The best order of 4 unequal ions in a linear harmonic trap

4 classical particles move on the x axis: 1 of kind A (charge q = 1, trap energy 0.5x²), 1 of kind B (charge q = 3, trap energy 1.5x²), 1 of kind C (charge q = 4, trap energy 2x²) and 1 of kind D (charge q = 6, trap energy 3x²). A pair at distance r adds qq′/r. Find the order in the ground state, and enclose its energy E₀.

Bounds, including the cost of other orders, are rounded outwards (lower ones down, upper ones up), and the closest rival's energy down and its slack up. Percentages come from the printed bounds.

Clusters first. Write each trap energy as kx²/2. The k total 14, so Lagrange's identity bounds the trap energy below by Σ_pairs kk′r²/28, and each pair can be minimized alone.
pair | number | energy | best r | minimum
AB | 1 | (3/28)r² + 3/r | 2.41 | 1.8671
AC | 1 | (1/7)r² + 4/r | 2.41 | 2.4895
AD | 1 | (3/14)r² + 6/r | 2.41 | 3.7342
BC | 1 | (3/7)r² + 12/r | 2.41 | 7.4684
BD | 1 | (9/14)r² + 18/r | 2.41 | 11.2027
CD | 1 | (6/7)r² + 24/r | 2.41 | 14.9369
So E₀ ≥ 41.69. The sum of a triple's three such pair energies has the minimum (certified as below) ACB 12.676 (×1), ADB 17.750 (×1), ADC 22.359 (×1), BDC 36.818 (×1). Each pair lies in 2 triples, and dividing the total by 2 gives E₀ ≥ 44.80.

In a fixed order each pair energy is convex in x′ − x, so it lies above its tangent at trial positions, a constant force qq′/r². The particles then decouple. With G the net force on one from the others, minimizing kx²/2 − Gx gives E ≥ E_trial − Σ (kx − G)²/(2k) for that whole order. Take ACDB at −2.84, −1.47, 0.37, 2.17. For each later particle, a row gives the distance, the pair energy and the force on that particle.
A₁ | 1.37, 2.91971, 2.131 | 3.21, 1.86916, 0.582 | 5.01, 0.5988, 0.12
C₂ | 1.84, 13.04348, 7.089 | 3.64, 3.2967, 0.906
D₃ | 1.8, 10, 5.556
particle | G | kx | slack
A₁ | −2.833 | −2.84 | 2.5×10⁻⁵
C₂ | −5.864 | −5.88 | 3.2×10⁻⁵
D₃ | 2.115 | 2.22 | 0.00092
B₄ | 6.582 | 6.51 | 0.00086
The rows' pair energies sum to 5.38767 + 16.34018 + 10, and the trap adds 15.82865. The minimum for ACDB is therefore in [47.5546, 47.5566].

trial for ACDB | lower | upper | gap/E₀
equal spacing 1.7 from −2.95, matched to the equilibrium | 46.2 | 48.0 | 3.8%
equilibrium rounded to 0.1 | 47.41 | 47.59 | 0.38%
equilibrium rounded to 0.01 | 47.5546 | 47.5566 | 0.0042%
equilibrium rounded to 0.001 | 47.5561222 | 47.5561306 | 1.8×10⁻⁵%
Measured from the final upper bound, the cluster bounds leave 12% and 5.8%.

The closest rival, ABDC, taken at −2.9, −1.7, 0, 1.9, has the unbalanced forces −0.07, 0.029, 0.294, 0.148, so it can't go below its energy less its slack, 47.715 − 0.013 = 47.702. Certifying all 12 orders (up to reflection) at their equilibria, in interval arithmetic, took 0.02 s.
rank | order | spacings | E, at least
1 | ACDB | 1.37, 1.84, 1.81 | 47.5561287
2 | ABDC | 1.22, 1.71, 1.90 | 47.707
3 | ADCB | 1.62, 1.80, 1.55 | 47.826
4 | BADC | 1.04, 1.28, 1.89 | 48.161
5 | ADBC | 1.62, 1.65, 1.49 | 48.164
6 | BDAC | 1.80, 1.27, 1.13 | 48.216
7 | ABCD | 1.20, 1.46, 1.82 | 48.371
8 | ACBD | 1.35, 1.43, 1.66 | 48.539
9 | BACD | 1.01, 1.06, 1.80 | 48.88
10 | BCAD | 1.53, 1.05, 1.26 | 48.92
11 | CBAD | 1.46, 0.92, 1.24 | 49.33
12 | CABD | 1.08, 0.92, 1.64 | 49.33
The first equilibrium's energy is at most 47.5561288. So 47.5561287 ≤ E₀ ≤ 47.5561288, and the ground state is ACDB. Any inequivalent order costs at least 0.15 more, about 0.32% of E₀.